Casimir bounds for Fe₈ as a sulfide-bridged singly bridged double cubane

All 8 sites are Fe³⁺ (s = 5/2). H = Σ J Sᵢ·Sⱼ over 13 bonds (model values, cm⁻¹):
J = 400 on 4–5
J = 250 on 1–2, 1–3, 1–4, 2–3, 2–4, 3–4, 5–6, 5–7, 5–8, 6–7, 6–8, 7–8
Bound E₀, the lowest of its 1,679,616 energies, by splitting H into solvable pieces.

Bounds are rounded outwards (lower ones down, upper ones up). Gaps, the slack and its shares come from the printed numbers.

If H is a sum of pieces, E₀ is at least the sum of their lowest eigenvalues. S(A) sums the spins on the sites A, so S(A)² = Σ s(s+1) + 2Σ Sᵢ·Sⱼ. Two such spins of sizes a and b, coupled to c (written a ⊗ b → c), have S(A)·S(B) = [c(c+1) − a(a+1) − b(b+1)]/2. Images are under the 72 symmetries generated by (2 3), (7 8), (6 7), (1 2) and (1 6)(2 7)(3 8)(4 5).

Minimizing each bond, E₀ ≥ −12×250×(5/2)×(5/2 + 1) − 400×(5/2)×(5/2 + 1) = −29750. That would need S₄·S(1,2,3,5) = −4×8.75 = −35, below its minimum −27.5.

A star is a site with some of its neighbours. A linear program shares the couplings among stars:
  200 S₄·S(1,2,3,5) ≥ −200×(5/2)×(10 + 1) = −5500; likewise S₅·S(4,6,7,8)
  50 S₁·S(2,3,4) ≥ −50×(5/2)×(15/2 + 1) = −1062.5; likewise S₂·S(1,3,4), S₃·S(1,2,4), S₆·S(5,7,8), S₇·S(5,6,8) and S₈·S(5,6,7)
  75 S₁·S(2,3) ≥ −75×(5/2)×(5 + 1) = −1125; likewise S₂·S(1,3), S₃·S(1,2), S₆·S(7,8), S₇·S(6,8) and S₈·S(6,7)
Pairs in several pieces get their full J: 2×75 + 2×50 = 250 on 1–2; 200 + 50 = 250 on 1–4; 2×200 = 400 on 4–5 (and pairs equivalent by symmetry). So E₀ ≥ −2×5500 − 6×1062.5 − 6×1125 = −24125. No weights do better: ⟨Sᵢ·Sⱼ⟩ = −7.5 on 1–2, 1–3, 2–3, 6–7, 6–8, 7–8; −6.25 on 1–4, 2–4, 3–4, 5–6, 5–7, 5–8; −8.75 on 4–5 obeys all such inequalities at this energy. But it makes S(1,2,3,4)² = 35 + 2×(−3×7.5 − 3×6.25) = −47.5, below its minimum 0.

Adding triangles and tetrahedra:
  125 S(1,2,3,4)² ≥ 0; likewise S(5,6,7,8)²
  400 S₄·S₅ ≥ −400×(5/2)×(5/2 + 1) = −3500
Subtract the squares' s(s+1) terms, 1000×8.75 = 8750. So E₀ ≥ −3500 − 8750 = −12250. Bicliques such as S(1,2)·S(3,4) gain nothing.

S(A)², S(B)² and S(A)·S(B) commute, so mixed pieces are solvable too, bonded or not:
  200 S₄·S(1,2,3,5) + 45 S(1,2,3,5)² is least at 5/2 ⊗ 5 → 5/2: 200×(−15) + 45×30 = −1650 [2 images]
  50 S₄·S(1,2,3) + 35 S(1,2,3)² is least at 5/2 ⊗ 5/2 → 0: 50×(−8.75) + 35×8.75 = −131.25 [2 images]
  −90 S₄·S(6,7,8) + 45 S(6,7,8)² is least at 5/2 ⊗ 5/2 → 5: −90×6.25 + 45×8.75 = −168.75 [2 images]
Pairs in several pieces get their full J: 2×90 + 70 = 250 on 1–2; 200 + 50 = 250 on 1–4; 90 − 90 = 0 on 1–5; 2×200 = 400 on 4–5 (and pairs equivalent by symmetry). Subtract the squares' s(s+1) terms, 840×8.75 = 7350. So E₀ ≥ −2×1650 − 2×131.25 − 2×168.75 − 7350 = −11250.

Any state's mean energy bounds E₀ from above. A collinear state with 2, 3, 5, 6 down frustrates 1–4, 2–3, 5–6, 7–8 and gives −2500 − 8×1562.5 + 4×1562.5 = −8750. In a coupled state Sᵢ acts as gᵢS(A) (projection theorem), with g = 1 at first. Joining A to B adds the energy K times the product S(A)·S(B), where K = Σ J gᵢgⱼ over the bonds between them:
  Align S(2,5) to 5: g = 1/2.
  Align S(4,8) to 5: g = 1/2.
  S₁ with S₃, 5/2 ⊗ 5/2 → 0: product (0 − 8.75 − 8.75)/2 = −8.75, K = 250, energy −2187.5.
  S₆ with S₇, 5/2 ⊗ 5/2 → 0: product (0 − 8.75 − 8.75)/2 = −8.75, K = 250, energy −2187.5.
  S(2,5) with S(4,8), 5 ⊗ 5 → 0: product (0 − 30 − 30)/2 = −30, K = 2×250×(1/2)×(1/2) + 400×(1/2)×(1/2) = 225, energy −6750.
So E₀ ≤ −2×2187.5 − 6750 = −11125, with S = 0.

method | certified E₀ | relative gap to −11133.5
13 bonds | ≥ −29750 | 167%
+ 46 stars | ≥ −24125 | 117%
+ 10 triangles and tetrahedra | ≥ −12250 | 10%
+ 6 bicliques | ≥ −12250 | 10%
6 pieces as above | ≥ −11250 | 1.0%
SDP, ⟨O†O⟩ ≥ 0 for O linear in the spins (5 moments, <0.1 s) | ≥ −12251 | 10%
SDP, O quadratic (37 moments, <0.1 s) | ≥ −11184 | 0.45%
collinear | ≤ −8750 | 21%
coupled | ≤ −11125 | 0.076%
matrix-product state (12 multiplets kept, S = 0, 1 s) | ≤ −11133.5 | 0

Uncertified ⟨Sᵢ·Sⱼ⟩, averaged over images, in the matrix-product state (coupled state in brackets): −2.92 (−2.92) on 1–2, −2.55 (−2.50) on 1–4, −7.32 (−7.50) on 4–5. The last split's slack, −11133.5 + 11250 = 116.5, divides among its pieces by how far their means in that state (from unrounded correlations) exceed their minima:
piece | mean | minimum | share with images
50 S₄·S(1,2,3) + 35 S(1,2,3)² | −76.8 | −131.25 | 93%
200 S₄·S(1,2,3,5) + 45 S(1,2,3,5)² | −1647.9 | −1650 | 4%
−90 S₄·S(6,7,8) + 45 S(6,7,8)² | −167.0 | −168.75 | 3%